Raising a lower bound a few operators at a time: 13 electrons in 8 orbitals of Cu(CN)₂

Cu(CN)₂, linear at the metal. It lies along z. Bond lengths in Å: Cu–C2 1.83; C2–N3 1.17. We keep 13 electrons in 8 localized ROHF/def2-SVP orbitals of the doublet, and freeze the other 42. Filled in the mean field: 1 = dyz(Cu), 2 = dxz(Cu), 3 = dxy(Cu), 4 = dx²−y²(Cu), 5 = σ(Cu–C2), 6 = πy(C2–N3). Half filled: 7 = dz²(Cu). Empty: 8 = πy*(C2–N3).

Let a_p and b_p remove an up and a down electron from orbital p, and E_pq = a_p†a_q + b_p†b_q. Then H = Σ h_pq E_pq + ½ Σ (pq|rs) (E_pq E_rs − δ_qr E_ps) is defined by these rounded integrals, with h_pq = h_qp and (pq|rs) = (qp|rs) = (rs|pq). Any others are set to zero. That can drop small repulsion integrals, apart from their mean field, which we add to h. With that and the rounding, this H is only a model of the active space. Energies are in millihartree.
h11 = −9959, h22 = −9957, h33 = −9931, h44 = −9931, h55 = −5589, h66 = −3684, h77 = −9582, h88 = −3530, h16 = 68, h18 = 331, h57 = −866, h68 = −613
(11|11) = 1074, (11|22) = 991, (11|33) = 991, (11|44) = 991, (11|55) = 403, (11|66) = 219, (11|77) = 975, (11|88) = 238, (22|22) = 1074, (22|33) = 991, (22|44) = 991, (22|55) = 403, (22|66) = 218, (22|77) = 975, (22|88) = 237, (33|33) = 1075, (33|44) = 1029, (33|55) = 386, (33|66) = 214, (33|77) = 940, (33|88) = 232, (44|44) = 1075, (44|55) = 386, (44|66) = 214, (44|77) = 940, (44|88) = 232, (55|55) = 621, (55|66) = 382, (55|77) = 397, (55|88) = 428, (66|66) = 513, (66|77) = 218, (66|88) = 519, (77|77) = 990, (77|88) = 236, (88|88) = 555
(12|12) = 41, (13|13) = 41, (14|14) = 41, (15|15) = 6, (17|17) = 28, (18|18) = 4, (23|23) = 41, (24|24) = 41, (25|25) = 6, (27|27) = 28, (34|34) = 23, (35|35) = 2, (37|37) = 44, (45|45) = 2, (47|47) = 44, (56|56) = 24, (57|57) = 21, (58|58) = 44, (68|68) = 152
(11|16) = −14, (11|18) = −50, (11|47) = 20, (11|57) = 106, (11|68) = 52, (22|16) = −12, (22|18) = −45, (22|47) = −20, (22|57) = 106, (22|68) = 51, (33|16) = −13, (33|18) = −45, (33|57) = 97, (33|68) = 49, (44|16) = −13, (44|18) = −45, (44|57) = 97, (44|68) = 49, (55|16) = 9, (55|18) = 7, (55|57) = −4, (55|68) = 114, (66|18) = 12, (66|57) = −18, (66|68) = −38, (77|16) = −12, (77|18) = −44, (77|57) = 109, (77|68) = 51, (88|16) = 2, (88|18) = 13, (88|57) = −19, (88|68) = −30
(12|28) = −3, (12|37) = −20, (13|24) = 19, (13|25) = 5, (13|27) = 10, (13|38) = −3, (14|15) = −5, (14|17) = −10, (14|23) = −19, (14|48) = −3, (14|56) = −2, (14|58) = −2, (15|17) = 5, (15|23) = 5, (15|56) = 7, (15|58) = 9, (15|78) = −2, (16|18) = 2, (16|57) = −3, (16|68) = 6, (17|23) = 10, (17|78) = −2, (18|57) = −8, (23|56) = 2, (23|58) = 2, (24|25) = 5, (24|27) = 10, (25|27) = 5, (35|37) = 5, (45|47) = 5, (56|58) = 31, (56|67) = −4, (56|78) = −5, (57|68) = −4, (58|67) = −5, (58|78) = −7

E₀ is the lowest energy of this finite-basis H for 13 electrons with total spin 1/2. ⟨H⟩ is linear in the moments γ_pq = ⟨E_pq⟩ and Γ(pq|rs) = ⟨E_pq E_rs⟩ − δ_qr γ_ps, the spin-free one- and two-electron reduced density matrices (RDMs). As H is real, we can take the state to be real, with γ_pq = γ_qp and Γ(pq|rs) = Γ(rs|pq) = Γ(qp|sr). Minimizing ⟨H⟩ over all values of the moments that meet a chosen set of necessary conditions is a semidefinite program, and gives a lower bound (the variational 2-RDM method, or bootstrap).

Our operators are the excitations E_pq, the triplet excitations M_pq = √6 b_p†a_q, the singlet pairs S_pq = b_q a_p + b_p a_q, the triplet pairs T_pq = √6 a_q a_p, the hole pairs S† and T†, and c_p = √2 a_p and c†. The square roots only clear fractions. Averaging a state over all directions of its spin leaves γ and Γ unchanged, so we always do so, for trial states too. Then γ and Γ determine the averages of our operators' products. Normal ordering gives
⟨E_pq†E_rs⟩ = δ_pr γ_qs + Γ(qp|rs)
⟨M_pq†M_rs⟩ = 3δ_pr γ_qs − Γ(qp|rs) − 2Γ(qs|rp)
⟨S_pq†S_rs⟩ = Γ(pr|qs) + Γ(ps|qr)
⟨T_pq†T_rs⟩ = Γ(pr|qs) − Γ(ps|qr)
For holes, add 2δ_pq w_rs + 2δ_rs w_pq − δ_ps w_rq − δ_rq w_ps to each Γ(pq|rs), where w = δ − γ.

The N-representability conditions that we impose are:
- Sum rules, two for the number of electrons and one for the total spin: Σ γ_pp = 13, Σ_r Γ(pq|rr) = 12γ_pq and Σ Γ(pq|qp) = −60.
- Box bounds: 0 ≤ γ_pp ≤ 2, 0 ≤ Γ(pp|qq) ≤ 4, and any other γ is within ±1 and Γ within ±2.
- ⟨A†A⟩ ≥ 0 for each single operator A above.
- The square O†O has ⟨O†O⟩ ≥ 0 for every real combination O of the operators in a chosen basis, so that their moment matrix ⟨A†B⟩ is positive semidefinite. It has a block for each type of operator, and the constant 1 counts as type E. Complete blocks give the P (S, T), Q (S†, T†) and G (E, M) conditions.

This H is small enough to diagonalize, so we do that first. To make a trial state, we take the main kets of the exact lowest state, and optimize and round their amplitudes. This trial state, which we don't normalize, gives an upper bound. In its kets, pq creates the singlet pair a_p†b_q† + a_q†b_p†, pp creates a_p†b_p†, and a lone p creates a_p†.
ψ = 500|11 22 33 44 55 66 7⟩ − 89|11 22 33 44 55 88 7⟩ − 13|11 22 33 44 66 88 7⟩ − 6|18 22 33 44 66 77 5⟩ + 3|11 22 33 44 55 68 7⟩ + 3|11 22 33 44 56 77 8⟩ − 3|11 22 33 44 66 88 5⟩ − |16 22 33 44 55 88 7⟩
Its energy is U ≈ −58855.667, and its correlation energy, counted from its first ket, is 29. The orbitals hold 2.00, 2.00, 2.00, 2.00, 2.00, 1.94, 1.00 and 0.06 electrons. By the gap we mean U minus the lower bound, and by a gain or loss a rise or fall of the lower bound. We also solve with complete blocks beforehand, and use that bound and E₀ to judge our progress and decide when to stop.

We start from 157 operators, and add 14 by a quick search that, after each solve, takes the candidate with the highest estimated gain per operator. That gives this basis:
Block E: all but E34, E35, E41, E42, E43, E45, E46, E48, E51, E52, E53, E54, E55, E58, E64, E65, E74, E75, E84 and E85
Block M: all but M14, M15, M24, M25, M34, M35, M41, M42, M43, M45, M46, M47, M48, M51, M52, M53, M54, M56, M58, M64, M65, M74, M75, M84 and M85
Block S: all but S14, S15, S24, S25, S34, S35, S44, S45, S46, S47, S48, S55, S56, S57 and S58
Block S†: all but S14†, S15†, S24†, S25†, S34†, S35†, S45†, S46†, S47†, S48†, S56† and S58†
Block T: all but T14, T15, T24, T25, T34, T35, T45, T46, T47, T48, T56, T57 and T58
Block T†: all but T14†, T15†, T24†, T25†, T34†, T35†, T45†, T46†, T47†, T48†, T56†, T57† and T58†
Block c: all but c4 and c5
Block c†: all but c4† and c5†
The bound is then −58958.8.

At each step we look for single operators or small groups that would rule out the current minimizer, and shortlist them, mainly by cheap estimates that use ψ. We try each candidate by solving again, and keep the one that raises the bound most per operator. Those that we show or work through are picked afterwards: the winner, and a sample that favours large gains and violations. Choices are made before rounding, and ties or very near ties are broken arbitrarily. Gains, losses and computed bounds follow from the rounded gaps, so a very small gain or loss shows as zero. Moments, matrix entries, weights and other diagnostics are each rounded from unrounded values, so they can disagree in the last digits, or show as zero when small. Numbers are computed in floating point unless they are called proved. Proved bounds are rounded outwards, and the windows between them come from the printed numbers, as do percentages. By the minimizer we mean the optimal moments, taken near their analytic centre if they aren't unique.

In tables, O combines the new operators, and perhaps some already in the basis, so that its square has a negative average at the minimizer.

Steps 1 to 9, showing only what we keep:
step | gap | add | O | ⟨O†O⟩ | in ψ | gain
1 | 103.1 | S45† | S22† + S45† | −8.0 | 0 | 40.0
2 | 63.1 | E58 | E32 + E58 | −4.0 | <0.01 | 24.5
3 | 38.6 | E41 | E41 − E58 | −3.9 | <0.01 | 22.4
4 | 16.16 | E42 | E72 + 0.8 E42 | −0.37 | 1.0 | 6.67
5 | 9.49 | E74 | E11 − E22 + E47 + 0.8 E74 | −0.29 | 0.64 | 2.00
6 | 7.49 | S55 | S88 + 0.2 S66 + 0.07 S55 | −0.010 | 0.011 | 0.65
7 | 6.84 | T14† | T14† + T17† | −0.41 | <0.001 | 0.66
8 | 6.18 | S47† | S11† − S47† | −0.51 | 0 | 2.84
9 | 3.34 | T24† | T24† − T27† | −0.35 | 0 | 0.90

The dual solution is a certificate: it writes ⟨H⟩ as the bound plus nonnegative terms, such as weighted squares. A term's slack is its value in ψ, so the slacks add up to the gap and show where the bound, or ψ, falls short. In a tight certificate, an operator's square can therefore have a large weight only if the operator nearly annihilates ψ. A certificate's split into squares isn't unique, so squares that we quote in different places can come from different splits. If a square averages to −v at the minimizer, forcing it up to zero should raise the bound by about kv²/2, where k is its stiffness. A new operator often gains more than that, since it allows other squares too. One extra solve gives the stiffness of every square: 1/k = gᵀ(∇²Φ)⁻¹g, where g is the gradient of that average with respect to the independent moments, and Φ = −μ Σ log det is the interior-point solver's barrier, summed over the blocks and scalar inequalities, at the central path's point with μ = gap/200.

Step 10. The gap is 2.436. We try 25 candidates, and show 10.
Slack in each block or other part of the certificate, leaving out any that rounds to zero: single operators 0.25, E 1.16, M 0.24, S 0.33, S† 0.40, T† 0.06.
Terms with most slack, taking at most one from each block: the square of E57 + 0.45 E11 + 0.45 E22 − 3.14 + … with weight 133 has 0.7; the square of S88 − 0.26 S68 + 0.18 S66 + 0.05 S55 + … with weight 110 has 0.33.
(a) The minimizer has Γ(58|67) = 0.06 (0.01 in ψ; coefficient −10 in ⟨H⟩, counting every term with this moment) and Γ(58|58) = −0.10 (−0.05 in ψ; coefficient 44 in ⟨H⟩). For A = E58, B = E76, C = E85 and D = E87,
⟨A†A⟩ = γ88 + Γ(58|85) = 0.0063
⟨A†B⟩ = Γ(58|67) = 0.065, ⟨B†B⟩ = γ66 + Γ(67|76) = 0.93
⟨A†C⟩ = Γ(58|58) = −0.097, ⟨B†C⟩ = Γ(58|76) = 0.00, ⟨C†C⟩ = γ55 + Γ(58|85) = 1.93
⟨A†D⟩ = Γ(58|78) = 0.038, ⟨B†D⟩ = Γ(67|87) = 0.00, ⟨C†D⟩ = γ57 + Γ(58|87) = 0.01, ⟨D†D⟩ = γ77 + Γ(78|87) = 0.99
So O = A − 0.1B + 0.05C − 0.04D has ⟨O†O⟩ = −0.0038, against 0.011 in ψ.
Adding E85 would give the enlarged matrix the lowest eigenvalue −0.0057, whose eigenvector's square has stiffness 6900, which suggests a gain of 0.11. It gains 0.259.
(b) The minimizer has Γ(56|87) = 0.012 (0.002 in ψ; coefficient −10 in ⟨H⟩) and Γ(56|56) = 0.018 (0.009 in ψ; coefficient 24 in ⟨H⟩). For A = E56, B = E65 and C = E78,
⟨A†A⟩ = γ66 + Γ(56|65) = 0.0058
⟨A†B⟩ = Γ(56|56) = 0.0177, ⟨B†B⟩ = γ55 + Γ(56|65) = 0.063
⟨A†C⟩ = Γ(56|87) = 0.0117, ⟨B†C⟩ = Γ(56|78) = −0.001, ⟨C†C⟩ = γ88 + Γ(78|87) = 0.031
So O = A − 0.3B − 0.3C has ⟨O†O⟩ = −0.0036, against 0.0036 in ψ.
Adding E65 would give eigenvalue −0.0043 and stiffness 3800, so we expect 0.035. It gains 0.252.
Gains from other candidates: E52 → 0.020; M47 → 0.000; M53 → 0.000; M75 → 0.189; S57 → 0.170; S15† → 0.340; S58† → 0.127; T35† → 0.012.
We keep S15†, which puts a singlet pair into dyz(Cu) and σ(Cu–C2). Since S15† puts an electron into the nearly full dyz(Cu), it nearly annihilates ψ, and its square averages to only 0.0001 there. The new certificate has S15† in the square of S15† + 0.09 S17† − 0.06 S78† + …, with weight 51, and its cross terms with S15† supply −5.8 of the coefficient −16 of Γ(18|57) in ⟨H⟩.

Step 11. The gap is 2.096. We try 27 candidates, and show 7.
(a) The minimizer has Γ(58|67) = 0.05 (0.01 in ψ; coefficient −10 in ⟨H⟩) and Γ(58|58) = −0.09 (−0.05 in ψ; coefficient 44 in ⟨H⟩). For A = E58, B = E71, C = E76 and D = E85,
⟨A†A⟩ = γ88 + Γ(58|85) = 0.0062
⟨A†B⟩ = Γ(17|58) = −0.046, ⟨B†B⟩ = γ11 + Γ(17|71) = 0.97
⟨A†C⟩ = Γ(58|67) = 0.050, ⟨B†C⟩ = γ16 + Γ(17|76) = 0.00, ⟨C†C⟩ = γ66 + Γ(67|76) = 0.93
⟨A†D⟩ = Γ(58|58) = −0.095, ⟨B†D⟩ = Γ(17|85) = 0.00, ⟨C†D⟩ = Γ(58|76) = 0.00, ⟨D†D⟩ = γ55 + Γ(58|85) = 1.93
So O = A + 0.05B − 0.05C + 0.05D has ⟨O†O⟩ = −0.0033, against 0.0045 in ψ.
Adding E85 would give eigenvalue −0.0055 and stiffness 9600, so we expect 0.15. It gains 0.385.
(b) The minimizer has Γ(12|53) = 0.008 (0.000 in ψ; coefficient 0 in ⟨H⟩). For A = E35 and B = E12,
⟨A†A⟩ = γ55 + Γ(35|53) = 0.0021
⟨A†B⟩ = Γ(12|53) = 0.0080, ⟨B†B⟩ = γ22 + Γ(12|21) = 0.015
So O = A − 0.5B has ⟨O†O⟩ = −0.0022, against 0.00007 in ψ.
Adding E35 would give eigenvalue −0.0022 and stiffness 2.2, so we expect less than 0.001. It gains 0.009.
Gains from other candidates: M51 and M58 → 0.007; M53 → 0.000; S57 → 0.150; S24† → 0.053; T15† → 0.356.
We keep E85, which moves an electron from σ(Cu–C2) to πy*(C2–N3). To see why E58 and E85 go together, note that E58|11 22 33 44 66 88 7⟩ = E85|11 22 33 44 55 66 7⟩. These kets have amplitudes −13 and 500 in ψ, so they cancel in E58 + 0.026 E85. Its square averages to 0.00021 in ψ, against 0.0015 for E58 alone. The new certificate has E85 in the square of E58 + 0.22 E56 − 0.08 E78 + 0.04 E85 + …, with weight 114, and its cross terms with E85 supply 10 of the coefficient 44 of Γ(58|58) in ⟨H⟩.

Step 12. The gap is 1.711. We try 29 candidates, and show 8.
Terms with most slack: the square of E57 + 0.62 E22 + 0.59 E77 − 4.36 + … with weight 118 has 0.35; the square of T57† with weight 99 has 0.21; the square of S88 − 0.3 S68 + 0.18 S66 + 0.04 S55 + … with weight 102 has 0.19.
(a) The minimizer has Γ(66|88) = 0.0064 (0.0035 in ψ) and Γ(58|67) = 0.032 (0.006 in ψ; coefficient −10 in ⟨H⟩). For A = M68, B = M86, C = M11 and D = M75,
⟨A†A⟩ = 3γ88 − 2Γ(66|88) − Γ(68|86) = 0.1890
⟨A†B⟩ = −3Γ(68|68) = 1.0406, ⟨B†B⟩ = 3γ66 − 2Γ(66|88) − Γ(68|86) = 5.800
⟨A†C⟩ = −Γ(11|68) − 2Γ(16|81) = −0.0093, ⟨B†C⟩ = −Γ(11|68) − 2Γ(16|81) = −0.009, ⟨C†C⟩ = 3γ11 − 3Γ(11|11) = 0.05
⟨A†D⟩ = −Γ(57|68) − 2Γ(58|67) = −0.099, ⟨B†D⟩ = −2Γ(56|87) − Γ(57|86) = −0.01, ⟨C†D⟩ = −Γ(11|57) − 2Γ(15|71) = 0.00, ⟨D†D⟩ = 3γ55 − 2Γ(55|77) − Γ(57|75) = 2.88
So O = A − 0.18B + 0.1C + 0.03D has ⟨O†O⟩ = −0.0020, against 0.0019 in ψ.
Adding M75 would give eigenvalue −0.0031 and stiffness 3900, so we expect 0.019. It gains 0.086.
(b) The minimizer has Γ(11|55) = 3.96 (4.00 in ψ) and Γ(22|33) = 3.975 (4.000 in ψ). For A = T15† and B = T23†,
⟨A†A⟩ = 6 − 3γ11 − 3γ55 + Γ(11|55) − Γ(15|51) = 0
⟨A†B⟩ = Γ(12|53) − Γ(13|52) = 0.018, ⟨B†B⟩ = 6 − 3γ22 − 3γ33 + Γ(22|33) − Γ(23|32) = 0
So O = A − B has ⟨O†O⟩ = −0.036, against 0.0004 in ψ.
Adding T15† would give eigenvalue −0.024 and stiffness 0.017, so we expect less than 0.001. It gains 0.259.
Gains from other candidates: E35 → 0.008; E48 → 0.037; S57 → 0.112; S14† → 0.091; S24† → 0.074; T45† → 0.000.
We keep T15†, which puts a triplet pair into dyz(Cu) and σ(Cu–C2). Since T15† puts an electron into the nearly full dyz(Cu), it nearly annihilates ψ, and its square averages to only 0.0004 there. The new certificate has T15† in the square of T15† + 0.19 T17† − 0.03 T23† + 0.03 T78† + …, with weight 61, and its cross terms with T15† supply −3.4 of the coefficient −16 of Γ(18|57) in ⟨H⟩.

Step 13. The gap is 1.452. We try 29 candidates, and show 14.
Slack by part: single operators 0.21, E 0.60, M 0.13, S 0.17, S† 0.28, T† 0.06.
(a) The minimizer has γ77 = 1.024 (1.000 in ψ). For A = T57† and B = T68†,
⟨A†A⟩ = 6 − 3γ55 − 3γ77 + Γ(55|77) − Γ(57|75) = 0
⟨A†B⟩ = Γ(56|78) − Γ(58|76) = 0.0012, ⟨B†B⟩ = 6 − 3γ66 − 3γ88 + Γ(66|88) − Γ(68|86) = 0.0016
So O = A − 0.5B has ⟨O†O⟩ = −0.00080, against 0.0016 in ψ.
Adding T57† would give eigenvalue −0.00087 and stiffness 730, so we expect less than 0.001. It gains 0.003.
(b) The minimizer has Γ(11|44) = 3.973 (3.999 in ψ) and Γ(11|55) = 3.973 (3.996 in ψ). For A = S14† and B = S15†,
⟨A†A⟩ = 2 − γ11 − γ44 + Γ(11|44) + Γ(14|41) = 0
⟨A†B⟩ = −γ45 + Γ(11|45) + Γ(14|51) = 0.011, ⟨B†B⟩ = 2 − γ11 − γ55 + Γ(11|55) + Γ(15|51) = 0.003
So O = A − 0.9B has ⟨O†O⟩ = −0.017, against 0.0001 in ψ.
Adding S14† would give eigenvalue −0.014 and stiffness 36, so we expect 0.004. It gains 0.072.
(c) The minimizer has Γ(56|87) = 0.011 (0.002 in ψ; coefficient −10 in ⟨H⟩) and Γ(56|56) = 0.015 (0.009 in ψ; coefficient 24 in ⟨H⟩). For A = E56, B = E78 and C = E65,
⟨A†A⟩ = γ66 + Γ(56|65) = 0.0042
⟨A†B⟩ = Γ(56|87) = 0.0108, ⟨B†B⟩ = γ88 + Γ(78|87) = 0.034
⟨A†C⟩ = Γ(56|56) = 0.0146, ⟨B†C⟩ = Γ(56|78) = 0.001, ⟨C†C⟩ = γ55 + Γ(56|65) = 0.062
So O = A − 0.3B − 0.2C has ⟨O†O⟩ = −0.0025, against 0.0023 in ψ.
Adding E65 would give eigenvalue −0.0033 and stiffness 780, so we expect 0.004. It gains 0.210.
Gains from other candidates: M41 and M51 → 0.000; M45 → 0.000; M58 and M85 → 0.136; M75 → 0.102; S57 → 0.087; S24† → 0.059; S35† → 0.024; S56† → 0.138; T35† → 0.012; T47† → 0.001; T58† → 0.173.
We keep E65, which moves an electron from σ(Cu–C2) to πy(C2–N3). The new certificate has E65 in the square of E56 + 0.29 E58 − 0.22 E65 + 0.12 E67 + …, with weight 95, and its cross terms with E65 supply −5.1 of the coefficient −8 of Γ(56|67) in ⟨H⟩.

Step 14. The gap is 1.242. We try 29 candidates, and show 13.
(a) The minimizer has γ77 = 1.028 (1.000 in ψ). For A = T57† and B = T68†,
⟨A†A⟩ = 6 − 3γ55 − 3γ77 + Γ(55|77) − Γ(57|75) = 0
⟨A†B⟩ = Γ(56|78) − Γ(58|76) = 0.0027, ⟨B†B⟩ = 6 − 3γ66 − 3γ88 + Γ(66|88) − Γ(68|86) = 0.0026
So O = A − 0.6B has ⟨O†O⟩ = −0.0023, against 0.0016 in ψ.
Adding T57† would give eigenvalue −0.0021 and stiffness 770, so we expect 0.002. It gains 0.006.
(b) The minimizer has Γ(11|44) = 3.969 (3.999 in ψ) and Γ(11|55) = 3.971 (3.996 in ψ). For A = S14† and B = S15†,
⟨A†A⟩ = 2 − γ11 − γ44 + Γ(11|44) + Γ(14|41) = 0
⟨A†B⟩ = −γ45 + Γ(11|45) + Γ(14|51) = 0.012, ⟨B†B⟩ = 2 − γ11 − γ55 + Γ(11|55) + Γ(15|51) = 0.002
So O = A − 0.9B has ⟨O†O⟩ = −0.020, against 0.0001 in ψ.
Adding S14† would give eigenvalue −0.016 and stiffness 46, so we expect 0.006. It gains 0.088.
Gains from other candidates: E45 → 0.004; E48 → 0.024; E75 → 0.038; M41 and M51 → 0.000; M45, M47 and M54 → 0.014; M75 → 0.063; S57 → 0.055; S25† → 0.064; S48† → 0.000; T34† → 0.022; T47† → 0.000.
We keep S14†, which puts a singlet pair into dyz(Cu) and dx²−y²(Cu).

Step 15. The gap is 1.154. We try 29 candidates, and show 12.
Terms with most slack: the square of T57† with weight 95 has 0.20; the square of E56 + 0.61 E58 − 0.22 E65 − 0.18 E78 + … with weight 92 has 0.15; the square of S88 − 0.47 S68 + 0.18 S66 + 0.04 S55 + … with weight 63 has 0.11.
(a) The minimizer has Γ(14|87) = 0.010 (0.000 in ψ; coefficient 0 in ⟨H⟩) and Γ(11|77) = 2.025 (2.000 in ψ). For A = M48, B = M17, C = M58 and D = M85,
⟨A†A⟩ = 3γ88 − 2Γ(44|88) − Γ(48|84) = 0
⟨A†B⟩ = −2Γ(14|87) − Γ(17|84) = −0.0096, ⟨B†B⟩ = 3γ77 − 2Γ(11|77) − Γ(17|71) = 0.016
⟨A†C⟩ = −2Γ(45|88) − Γ(48|85) = 0.0012, ⟨B†C⟩ = −2Γ(15|87) − Γ(17|85) = 0.001, ⟨C†C⟩ = 3γ88 − 2Γ(55|88) − Γ(58|85) = 0.011
⟨A†D⟩ = −3Γ(48|58) = 0.00, ⟨B†D⟩ = −Γ(17|58) − 2Γ(18|57) = −0.11, ⟨C†D⟩ = −3Γ(58|58) = 0.23, ⟨D†D⟩ = 3γ55 − 2Γ(55|88) − Γ(58|85) = 5.80
So O = A + 0.6B − 0.5C + 0.03D has ⟨O†O⟩ = −0.010, against 0.0014 in ψ.
Adding M48, M58 and M85 would give eigenvalue −0.0088 and stiffness 0.0010, so we expect less than 0.001. They gain 0.090, and separately they gain 0.001, 0.000 and 0.000.
(b) The minimizer has γ77 = 1.018 (1.000 in ψ) and Γ(14|87) = 0.010 (0.000 in ψ; coefficient 0 in ⟨H⟩). For A = T47† and B = T18†,
⟨A†A⟩ = 6 − 3γ44 − 3γ77 + Γ(44|77) − Γ(47|74) = 0
⟨A†B⟩ = Γ(14|87) − Γ(17|84) = 0.019, ⟨B†B⟩ = 6 − 3γ11 − 3γ88 + Γ(11|88) − Γ(18|81) = 0.003
So O = A − 0.9B has ⟨O†O⟩ = −0.032, against 0 in ψ.
Adding T47† would give eigenvalue −0.018 and stiffness 0.12, so we expect less than 0.001. It gains 0.002.
(c) The minimizer has Γ(17|84) = −0.010 (0.000 in ψ; coefficient 0 in ⟨H⟩), Γ(17|71) = −1.012 (−1.000 in ψ; coefficient 28 in ⟨H⟩), γ77 = 1.018, γ88 = 0.065 and Γ(48|84) = −0.065. For O = E48 + 0.8 E17,
⟨O†O⟩ = [γ88 + Γ(48|84)] + 0.64[γ77 + Γ(17|71)] + 1.6Γ(17|84) = 0.0000 + 0.0038 − 0.0160 = −0.0122, against 0.0002 in ψ.
Adding E48 would give eigenvalue −0.0083 and stiffness 0.23, so we expect less than 0.001. It gains 0.010.
Gains from other candidates: E51 → 0.015; E75 → 0.062; M75 → 0.063; S57 → 0.048; S25† → 0.046; S34† → 0.002; S56† → 0.074; T34† → 0.063; T46† → 0.000.
We keep S56†, which puts a singlet pair into σ(Cu–C2) and πy(C2–N3).

Step 16. The gap is 1.080. We try 29 candidates, and show 13.
Slack by part: single operators 0.19, E 0.40, M 0.10, S 0.10, S† 0.23, T† 0.06.
(a) The minimizer has Γ(11|22) = 3.977 (3.999 in ψ) and Γ(12|21) = −1.988 (−2.000 in ψ; coefficient 41 in ⟨H⟩). For A = T12† and B = T34†,
⟨A†A⟩ = 6 − 3γ11 − 3γ22 + Γ(11|22) − Γ(12|21) = 0
⟨A†B⟩ = Γ(13|24) − Γ(14|23) = −0.0051, ⟨B†B⟩ = 6 − 3γ33 − 3γ44 + Γ(33|44) − Γ(34|43) = 0
So O = A + B has ⟨O†O⟩ = −0.010, against 0 in ψ.
Adding T34† would give eigenvalue −0.0058 and stiffness 0.013, so we expect less than 0.001. It gains 0.066.
(b) The minimizer has Γ(17|84) = −0.009 (0.000 in ψ; coefficient 0 in ⟨H⟩), Γ(17|71) = −1.012 (−1.000 in ψ; coefficient 28 in ⟨H⟩), γ77 = 1.018, γ88 = 0.065 and Γ(48|84) = −0.065. For O = E48 + 0.8 E17,
⟨O†O⟩ = [γ88 + Γ(48|84)] + 0.64[γ77 + Γ(17|71)] + 1.6Γ(17|84) = 0.0000 + 0.0038 − 0.0144 = −0.0106, against 0.0002 in ψ.
Adding E48 would give eigenvalue −0.0085 and stiffness 0.19, so we expect less than 0.001. It gains 0.014.
(c) The minimizer has γ77 = 1.018 (1.000 in ψ) and Γ(22|44) = 3.983 (4.000 in ψ). For A = S24† and B = S27†,
⟨A†A⟩ = 2 − γ22 − γ44 + Γ(22|44) + Γ(24|42) = 0
⟨A†B⟩ = −γ47 + Γ(22|47) + Γ(24|72) = 0.0046, ⟨B†B⟩ = 2 − γ22 − γ77 + Γ(22|77) + Γ(27|72) = 0
So O = A − B has ⟨O†O⟩ = −0.0092, against 0 in ψ.
Adding S24† would give eigenvalue −0.0054 and stiffness 110, so we expect 0.002. It gains 0.041.
Gains from other candidates: E75 → 0.054; M48 → 0.001; M48, M58 and M85 → 0.074; M75 → 0.043; S57 → 0.061; S34† → 0.003; S35† → 0.015; T35† → 0.009; T47† → 0.003; T57† → 0.008.
We keep T34†, which puts a triplet pair into dxy(Cu) and dx²−y²(Cu). The new certificate has T34† in the square of T34† + 0.06 T12†, with weight 281, and its cross terms with T34† supply 31 of the coefficient 38 of Γ(13|24) in ⟨H⟩.

Step 17. The gap is 1.014. We try 28 candidates, and show 10.
(a) The minimizer has Γ(18|57) = 0.06 (0.02 in ψ; coefficient −16 in ⟨H⟩) and Γ(58|58) = −0.073 (−0.050 in ψ; coefficient 44 in ⟨H⟩). For A = M58, B = M17, C = M71 and D = M85,
⟨A†A⟩ = 3γ88 − 2Γ(55|88) − Γ(58|85) = 0.0104
⟨A†B⟩ = −2Γ(15|87) − Γ(17|85) = 0.0010, ⟨B†B⟩ = 3γ77 − 2Γ(11|77) − Γ(17|71) = 0.012
⟨A†C⟩ = −Γ(17|58) − 2Γ(18|57) = −0.109, ⟨B†C⟩ = −3Γ(17|17) = 0, ⟨C†C⟩ = 3γ11 − 2Γ(11|77) − Γ(17|71) = 2.97
⟨A†D⟩ = −3Γ(58|58) = 0.220, ⟨B†D⟩ = −Γ(17|58) − 2Γ(18|57) = −0.11, ⟨C†D⟩ = −2Γ(15|87) − Γ(17|85) = 0.00, ⟨D†D⟩ = 3γ55 − 2Γ(55|88) − Γ(58|85) = 5.80
So O = A − 0.4B + 0.04C − 0.04D has ⟨O†O⟩ = −0.0043, against 0.0035 in ψ.
Adding M58 and M85 would give eigenvalue −0.0056 and stiffness 2000, so we expect 0.031. They gain 0.090, though neither helps alone.
(b) The minimizer has Γ(18|57) = 0.06 (0.02 in ψ; coefficient −16 in ⟨H⟩) and Γ(18|75) = −0.0018 (0.0000 in ψ; coefficient −16 in ⟨H⟩). For A = E18, B = E57 and C = E75,
⟨A†A⟩ = γ88 + Γ(18|81) = 0.0037
⟨A†B⟩ = Γ(18|75) = −0.0018, ⟨B†B⟩ = γ77 + Γ(57|75) = 0.004
⟨A†C⟩ = Γ(18|57) = 0.064, ⟨B†C⟩ = Γ(57|57) = 0, ⟨C†C⟩ = γ55 + Γ(57|75) = 0.99
So O = A + 0.4B − 0.06C has ⟨O†O⟩ = −0.0012, against 0.0015 in ψ.
Adding E75 would give eigenvalue −0.0019 and stiffness 4000, so we expect 0.007. It gains 0.059.
Gains from other candidates: E48 → 0.011; M47 → 0.001; S57 → 0.057; S35† → 0.010; S46† → 0.001; T47† → 0.003; T48† → 0.011; T56† → 0.015.
We keep E75, which moves an electron from σ(Cu–C2) to dz²(Cu).

Step 18. The gap is 0.955. We try 29 candidates, and show 9.
(a) The minimizer has γ77 = 1.011 (1.000 in ψ). For A = T57† and B = T68†,
⟨A†A⟩ = 6 − 3γ55 − 3γ77 + Γ(55|77) − Γ(57|75) = 0
⟨A†B⟩ = Γ(56|78) − Γ(58|76) = 0.0022, ⟨B†B⟩ = 6 − 3γ66 − 3γ88 + Γ(66|88) − Γ(68|86) = 0.0015
So O = A − 0.7B has ⟨O†O⟩ = −0.0023, against 0.0015 in ψ.
Adding T57† would give eigenvalue −0.0017 and stiffness 1200, so we expect 0.002. It gains 0.008.
(b) The minimizer has Γ(58|58) = −0.071 (−0.050 in ψ; coefficient 44 in ⟨H⟩) and Γ(58|78) = 0.020 (0.006 in ψ; coefficient −14 in ⟨H⟩). For A = S88, B = S66, C = S57 and D = S55,
⟨A†A⟩ = 2Γ(88|88) = 0.12900
⟨A†B⟩ = 2Γ(68|68) = −0.6912, ⟨B†B⟩ = 2Γ(66|66) = 3.873
⟨A†C⟩ = 2Γ(58|78) = 0.0405, ⟨B†C⟩ = 2Γ(56|76) = −0.007, ⟨C†C⟩ = Γ(55|77) + Γ(57|75) = 1.01
⟨A†D⟩ = 2Γ(58|58) = −0.1426, ⟨B†D⟩ = 2Γ(56|56) = 0.025, ⟨C†D⟩ = 2Γ(55|57) = 0.03, ⟨D†D⟩ = 2Γ(55|55) = 3.99
So O = A + 0.18B − 0.04C + 0.03D has ⟨O†O⟩ = −0.00064, against 0.0014 in ψ.
Adding S57 would give eigenvalue −0.0014 and stiffness 23000, so we expect 0.023. It gains 0.067.
(c) The minimizer has Γ(45|55) = −0.004 (0.000 in ψ; coefficient 0 in ⟨H⟩). For A = M45 and B = M55,
⟨A†A⟩ = 3γ55 − 2Γ(44|55) − Γ(45|54) = 0.003
⟨A†B⟩ = −3Γ(45|55) = 0.011, ⟨B†B⟩ = 3γ55 − 3Γ(55|55) = 0.003
So O = A − B has ⟨O†O⟩ = −0.016, against 0.0012 in ψ.
Adding M45 would give eigenvalue −0.014 and stiffness 0.0010, so we expect less than 0.001. It gains 0.000.
Gains from other candidates: E51 → 0.013; M47 → 0.000; M58 and M85 → 0.066; S35† → 0.008; T47† → 0.003; c4† and c5† → 0.000.
We keep S57, which takes a singlet pair from σ(Cu–C2) and dz²(Cu). The new certificate has S57 in the square of S88 − 0.36 S68 + 0.18 S66 − 0.02 S57 + …, with weight 86, and its cross terms with S57 supply −7.0 of the coefficient −14 of Γ(58|78) in ⟨H⟩.

Step 19. The gap is 0.888. We try 27 candidates, and show 9.
add | lowest eigenvector of the enlarged matrix | eigenvalue −v | eigenvector's square in ψ | k | kv²/2 | gain
E35 | 0.7 E35 + 0.7 E37 + … | −0.00087 | <0.000001 | 1700 | 0.001 | 0.004
E48 | 0.8 E48 + 0.6 E17 − 0.2 E41 + … | −0.0068 | 0.00011 | 1.3 | <0.001 | 0.008
M75 | 0.8 M68 + 0.3 M88 + 0.3 M55 + 0.019 M75 + … | −0.00095 | 0.0011 | 29000 | 0.013 | 0.039
S25† | 0.7 S25† + 0.6 S13† + 0.4 S27† + … | −0.0032 | 0 | 0.0033 | <0.001 | 0.017
S35† | 0.7 S35† + 0.6 S37† + 0.3 S12† + … | −0.0020 | 0 | 1400 | 0.003 | 0.008
S58† | 0.7 S58† + 0.5 S15† + 0.3 S56† + 0.2 S17† + … | −0.0024 | 0.0011 | 0.94 | <0.001 | 0.038
T46† | 0.7 T46† + 0.6 T17† − 0.3 T14† − 0.08 T15† + … | −0.0037 | 0.00005 | 0.19 | <0.001 | 0.006
T47† | 0.7 T47† − 0.7 T18† − 0.04 T68† + … | −0.017 | <0.0001 | 0.37 | <0.001 | 0.003
T57† | 0.8 T57† − 0.6 T68† + 0.09 T18† + 0.04 T16† | −0.0028 | 0.00080 | 1000 | 0.004 | 0.015
We keep M75, which moves an electron from σ(Cu–C2) to dz²(Cu) and flips its spin.

Steps 20 and 21, showing only what we keep:
step | gap | add | O | ⟨O†O⟩ | in ψ | gain
20 | 0.849 | S58† | S17† + 0.9 S58† | −0.0024 | 0.00012 | 0.041
21 | 0.808 | M58, M85 | M58 − 0.3 M17 − 0.04 M85 + 0.03 M71 | −0.0037 | 0.0022 | 0.113

With 22 operators added, the bound is −58856.362 and the gap is 0.695. We stop here, because little is left to gain in this way.

To judge what completing one block would gain, we can add up kv²/2 over the negative eigenvectors that it would have at the last minimizer:
block | lowest eigenvalue | Σ kv²/2 | gain
E | −0.023 | <0.001 | 0.033
M | −0.065 | <0.001 | 0.083
S | 0 | 0 | 0.000
S† | −0.010 | <0.001 | 0.053
T | 0.0063 | 0 | 0.000
T† | −0.031 | <0.001 | 0.115
Completing every block, which gives all of P, Q and G, would leave a gap of 0.414. Adding the T1 and T2 conditions as well, ⟨O†O + OO†⟩ ≥ 0 for every cubic O, would leave 0.061.

To see which of the first 18 choices still matter, we take each out of the final basis in turn:
operators | gain when added | loss if removed now
S45† | 40.0 | 0.015
E58 | 24.5 | 0.694
E41 | 22.4 | 0.505
E42 | 6.67 | 0.000
E74 | 2.00 | 0.000
S55 | 0.65 | 0.208
T14† | 0.66 | 0.731
S47† | 2.84 | 0.115
T24† | 0.90 | 0.060
S15† | 0.340 | 0.280
E85 | 0.385 | 0.079
T15† | 0.259 | 0.192
E65 | 0.210 | 0.031
S14† | 0.088 | 0.125
S56† | 0.074 | 0.077
T34† | 0.066 | 0.059
E75 | 0.059 | 0.054
S57 | 0.067 | 0.062

The sum-of-squares certificate for the conditions that we chose, rounded to rational numbers and verified in exact arithmetic, proves E₀ ≥ −58856.362. These are some of its main squares:
weight | operator | slack
182 | E22 + 0.87 E33 + 0.84 E44 − 6.95 + … | 0.07
173 | S68† − 0.36 S66† + 0.1 S55† − 0.06 S88† + … | 0.004
109 | S88 + 0.18 S66 − 0.17 S68 + 0.03 S55 + … | 0.09
53 | M88 + 0.51 M68 + 0.27 M55 + 0.16 M16 + … | 0.06
28 | E68 + 0.62 E57 + 0.58 E18 + 2.16 + … | 0.03
21 | M68 − 0.29 M57 − 0.18 M86 − 0.11 M66 + … | 0.01
Note that S66†|11 22 33 44 55 88 7⟩ = S88†|11 22 33 44 55 66 7⟩. These kets have amplitudes −89 and 500 in ψ, so they cancel in S66† + 0.18 S88†. Its square averages to less than 0.0001 in ψ, against 0.12 for S66† alone.

With the trial state, we have proved −58856.362 ≤ E₀ ≤ −58855.666, a window of 0.696, or 2.4% of ψ's correlation energy. Our earlier diagonalization gave E₀ ≈ −58855.718, so the lower bound is off by 0.644 and the upper by 0.052.